A moment hierarchy for spins 1/2 on a polyhedron of 14 quadrilaterals and 4 hexagons

All 24 sites have spin s = 1/2. H = Σ J Sᵢ·Sⱼ over 40 bonds:
J = 1 on the path 1–2–…–24, 1–4, 1–6, 2–13, 3–12, 5–8, 5–12, 6–13, 7–16, 9–18, 10–19, 11–14, 15–20, 17–20, 17–24, 18–23, 19–22, 21–24
It has 1.7×10⁷ states and 8 site symmetries. Enclose its ground-state energy E₀.

Bounds are rounded outwards (lower ones down, upper ones up). Gaps and percentages come from the printed bounds.

Luttinger–Tisza. As a matrix, J + diag(μ) ⪰ 0 for μ = 3 on {1,2,3,4,7…11,14,15,16,21,22,23,24} and 4 on {5,6,12,13,17,18,19,20}. Then H + ½Σ μSᵢ² is a sum of squares, and E₀ ≥ −½Σ μ s(s+1) = −½(16×3×0.75 + 8×4×0.75) ≥ −30.000. With s² instead, unentangled states have ⟨H⟩ ≥ −10.000.

Or split H into solvable pieces and their symmetry images, and add up the minima. S(A) sums the spins on the sites A:
  0.5 S₅·S(4,6,8,12) ≥ −0.5×(1/2)×(2 + 1) = −0.75 [8 images]
  0.5 S₁·S(2,4,6) ≥ −0.5×(1/2)×(3/2 + 1) = −0.625 [8 images]
  0.5 S₇·S(6,8,16) ≥ −0.5×(1/2)×(3/2 + 1) = −0.625 [8 images]
Pairs in several pieces get their full J: 2×0.5 = 1 on 1–2, 1–4, 1–6, 5–6, 5–8, 5–12, 7–8, 7–16 (and pairs equivalent by symmetry). So E₀ ≥ −8×0.75 − 8×0.625 − 8×0.625 = −16. Luttinger–Tisza's optimum would make 0.5 S₅·S(4,6,8,12) ≈ −1.50, below its minimum.

Singlets on 1–6, 2–13, 3–12, 4–5, 7–16, 8–9, 10–11, 14–15, 17–24, 18–23, 19–22, 20–21 give E₀ ≤ −12×0.75 = −9.

Matrix-product states of spin 0 keeping 10, 30 and 100 multiplets (2 s) certify E₀ ≤ −14.613, −14.634 and −14.634. From below, minimize ⟨H⟩ over moments that obey ⟨O†O⟩ ≥ 0 for O in a growing span of operators, and two commutator conditions that any ground state meets. Quadratics are Sᵢ·Sⱼ, Sᵢ×Sⱼ and the symmetric traceless tensors SᵢᵃSⱼᵇ. Gaps are relative to the best trial energy, −14.634:
  the identity and the 24 spins, which is Luttinger–Tisza with the best μ (42 moments, <0.1 s): E₀ ≥ −30.000, gap 105%
  + quadratics on the 40 bonds (351 moments, 0.2 s): E₀ ≥ −15.243, gap 4.2%
  + quadratics on 104 pairs within distance 2 (1635 moments, 3 s): E₀ ≥ −15.080, gap 3.0%
  + ⟨[H, Sᵢ·Sⱼ×Sₖ]⟩ = 0 on connected sites (1635 moments, 4 s): no gain at this precision
  + ⟨[O†, [H, O]]⟩ ≥ 0 on bonds (1635 moments, 5 s): E₀ ≥ −15.008, gap 2.6%
So −0.6254 ≤ E₀/24 ≤ −0.6097. Entanglement gains at least −10 + 14.634 = 4.634, and the enclosure's width, 0.374, is 8.1% of that.

The quadratics gain 14.92 in reaching −15.080. That bound barely changes without Sᵢ·Sⱼ, falls to −15.418 (2% of the gain lost) without Sᵢ×Sⱼ and barely changes without the tensors.

Uncertified mean ⟨Sᵢ·Sⱼ⟩ in the last relaxation (trial state in brackets), for 56 of the 276 pairs:
  distance 1: −0.415 (−0.408) on 4 pairs like 1–2, −0.417 (−0.416) on 4 pairs like 1–4, −0.359 (−0.350) on 8 pairs like 1–6, −0.361 (−0.360) on 4 pairs like 5–6, −0.347 (−0.332) on 8 pairs like 5–8, −0.339 (−0.333) on 4 pairs like 5–12, −0.428 (−0.426) on 4 pairs like 7–8
  distance 2: 0.229 (0.229) on 4 pairs like 1–3
  distance 3: −0.179 (−0.162) on 8 pairs like 1–8
  distance 4: 0.158 (0.114) on 8 pairs like 1–9
The pieces' gap of 9.3% arises as the trial state's unrounded correlations give 0.5 S₅·S(4,6,8,12) ≈ −0.69 against −0.75, 0.5 S₁·S(2,4,6) ≈ −0.59 against −0.625 and 0.5 S₇·S(6,8,16) ≈ −0.55 against −0.625.

With ⟨H⟩ at most the trial energy, quadratics and commutators certify that in any ground state ⟨Sᵢ·Sⱼ⟩, averaged over the 8 pairs like 5–8, is in [−0.439, −0.215], out of [−0.75, 0.25]. Likewise S(S+1) ≤ 4.4, so the total spin is at most 1. As no loop is frustrated, Lieb–Mattis does better, and gives exactly 0.